Building a superpotential for the arctan-regularized Coulomb potential in two dimensions, one function at a time

In the continuum in two dimensions, H = −½∇² + V(r) in atomic units, with V(r) = −arctan(0.25r)/r. Bound the lowest level E with m = 0 and with |m| = 1 by factorizing H. Errors are relative to the binding energy.

Bounds are rounded outwards (lower ones down, upper ones up). Errors come from the printed numbers, unless stated otherwise.

For m = 0 and any φ(r), let A = d/dr − 1/(2r) + φ. On reduced radial functions H = ½A†A + L, where L = V + ½(φ′ + φ/r − φ²), so E ≥ inf L (Barta), as A†A ≥ 0. If the solution of Au = 0 has a finite norm and energy, it gives the upper bound ⟨L⟩. Maximizing inf L is a convex problem. Of 27 candidate terms, each step adds the one that does best and can be rounded and proved in interval arithmetic, with near ties going to the shorter formula. A few of the others, picked by rank, are compared with it, using unrounded and uncertified optima. The tables give each step's bounds, L at a few radii, and the time to round and prove the lower bound. Errors are measured from the middle of the node count's interval.

1. Alone, r/(100 + r²) leaves an error of 1.4%. Using r/√(25 + r²) instead would make it 1.2 times as large, and using r e^(−0.01r²) instead would make it 1.3 times as large. With φ = 7.33r/(100 + r²), L = −arctan(0.25r)/r + 7.33/(100 + r²) − 34.19445r²/(100 + r²)² ≥ −0.1767, tightest at r ≈ 0 and 6.6. Here u = √r (100 + r²)^(−3.665).
2. Adding r/√(4 + r²) removes 68% of the error. That gain would be 99.9% as large with r e^(−0.1r), 68% with e^(−0.1r) and under 1% with 1/r. With φ = 6.7r/(100 + r²) + 0.0184r/√(4 + r²), L = −arctan(0.25r)/r + 0.0184/√(4 + r²) − 0.00016928r²/(4 + r²) + 6.7/(100 + r²) − 0.0092r²/(4 + r²)^(3/2) − 0.12328r²/((100 + r²)√(4 + r²)) − 29.145r²/(100 + r²)² ≥ −0.17509, tightest at r ≈ 1.8 and 5.5. Here u = √r (100 + r²)^(−3.35) exp(−0.0184√(4 + r²)).
3. Adding r e^(−0.01r²) removes 63% of the error. That gain would be 31% as large with r/√(100 + r²), under 1% with 1/√r and under 1% with a constant. With φ = 10.6r/(100 + r²) + 0.022r/√(4 + r²) − 0.03932r e^(−0.01r²), φ′ = −10.6(10 + r)(r − 10)/(100 + r²)² + 0.088/(4 + r²)^(3/2) + 0.0007864(r² − 50)e^(−0.01r²) and L ≥ −0.17462, tightest at r ≈ 2.2 and 6.4.
4. Adding r/(4 + r²) removes 72% of the error. That gain would be 70% as large with r e^(−0.25r²). With φ = 10.25r/(100 + r²) + 0.045r/√(4 + r²) − 0.03975r e^(−0.01r²) − 0.0386r/(4 + r²), φ′ = −10.25(10 + r)(r − 10)/(100 + r²)² + 0.18/(4 + r²)^(3/2) + 0.000795(r² − 50)e^(−0.01r²) + 0.0386(2 + r)(r − 2)/(4 + r²)² and L ≥ −0.174418, tightest at r ≈ 2.2 and 5.4.

A validated node count gives −0.174340712 < E < −0.174340711.
step | lower | error | upper | error | L(0.3) | L(1.6) | L(3.4) | L(5.9) | L(10) | time
1 | −0.1767 | 1.4% | −0.174294 | 0.027% | −0.1766 | −0.1747 | −0.1733 | −0.1764 | −0.1679 | 10 ms
2 | −0.17509 | 0.43% | −0.174240 | 0.058% | −0.17392 | −0.17507 | −0.17465 | −0.17501 | −0.1637 | 30 ms
3 | −0.17462 | 0.16% | −0.17434037 | 0.00020% | −0.17248 | −0.17441 | −0.17435 | −0.17459 | −0.17420 | 50 ms
4 | −0.174418 | 0.044% | −0.17434056 | 0.000087% | −0.174376 | −0.174369 | −0.174349 | −0.174394 | −0.173822 | 0.1 s

Refitting without one term multiplies the final unrounded error by 23 (r/(100 + r²)), 6.7 (r/√(4 + r²)), 9.1 (r e^(−0.01r²)) and 3.6 (r/(4 + r²)). At step 3 the dual optimum (uncertified), the lowest-energy distribution that these terms can't rule out, puts probabilities 0.643, 0.349 and 0.008 at r ≈ 2.15, 6.54 and 12.1. Its ⟨r⟩ ≈ 3.76 and ⟨V⟩ ≈ −0.203 compare with the true 3.71 and −0.203.

For |m| = 1, L = V + ½(φ′ + 3φ/r − φ²).

1. Alone, r/√(25 + r²) leaves an error of 2.6%. Using r e^(−0.1r) instead would make it 1.1 times as large, and using r/(100 + r²) instead would make it 1.1 times as large. With φ = 0.36r/√(25 + r²), L = −arctan(0.25r)/r + 0.72/√(25 + r²) − 0.0648r²/(25 + r²) − 0.18r²/(25 + r²)^(3/2) ≥ −0.1236, tightest at r ≈ 6.3. Here u = r^(3/2) exp(−0.36√(25 + r²)).
2. Adding r/(400 + r²) removes 98% of the error. That gain would be 99% as large with r e^(−0.05r). With φ = 0.249r/√(25 + r²) + 6.017r/(400 + r²), L = −arctan(0.25r)/r + 0.498/√(25 + r²) − 0.0310005r²/(25 + r²) + 12.034/(400 + r²) − 0.1245r²/(25 + r²)^(3/2) − 1.498233r²/((400 + r²)√(25 + r²)) − 24.1191445r²/(400 + r²)² ≥ −0.120578, tightest at r ≈ 4.7 and 10. Here u = r^(3/2) (400 + r²)^(−3.0085) exp(−0.249√(25 + r²)).
3. Adding r/√(100 + r²) removes 22% of the error. That gain would be 88% as large with r/(25 + r²). With φ = 0.243r/√(25 + r²) + 4.9r/(400 + r²) + 0.03875r/√(100 + r²), φ′ = 6.075/(25 + r²)^(3/2) − 4.9(20 + r)(r − 20)/(400 + r²)² + 3.875/(100 + r²)^(3/2) and L ≥ −0.120563, tightest at r ≈ 4.8 and 9.4.

A validated node count gives −0.120509823 < E < −0.120509822.
step | lower | error | upper | error | L(1) | L(3.9) | L(6.3) | L(9.5) | L(20) | time
1 | −0.1236 | 2.6% | −0.12038 | 0.11% | −0.1076 | −0.1198 | −0.1235 | −0.1202 | −0.1030 | 10 ms
2 | −0.120578 | 0.057% | −0.12050891 | 0.00076% | −0.120317 | −0.120557 | −0.120536 | −0.120568 | −0.11574 | 40 ms
3 | −0.120563 | 0.044% | −0.1205088 | 0.00085% | −0.120513 | −0.120549 | −0.120546 | −0.120562 | −0.11587 | 70 ms

At step 2 the dual optimum (uncertified), the lowest-energy distribution that these terms can't rule out, puts probabilities 0.62 and 0.38 at r ≈ 4.59 and 10.2. Its ⟨r⟩ ≈ 6.72 and ⟨V⟩ ≈ −0.160 compare with the true 6.68 and −0.160.

These factorizations alone put the excitation energy between 0.05377 and 0.05391.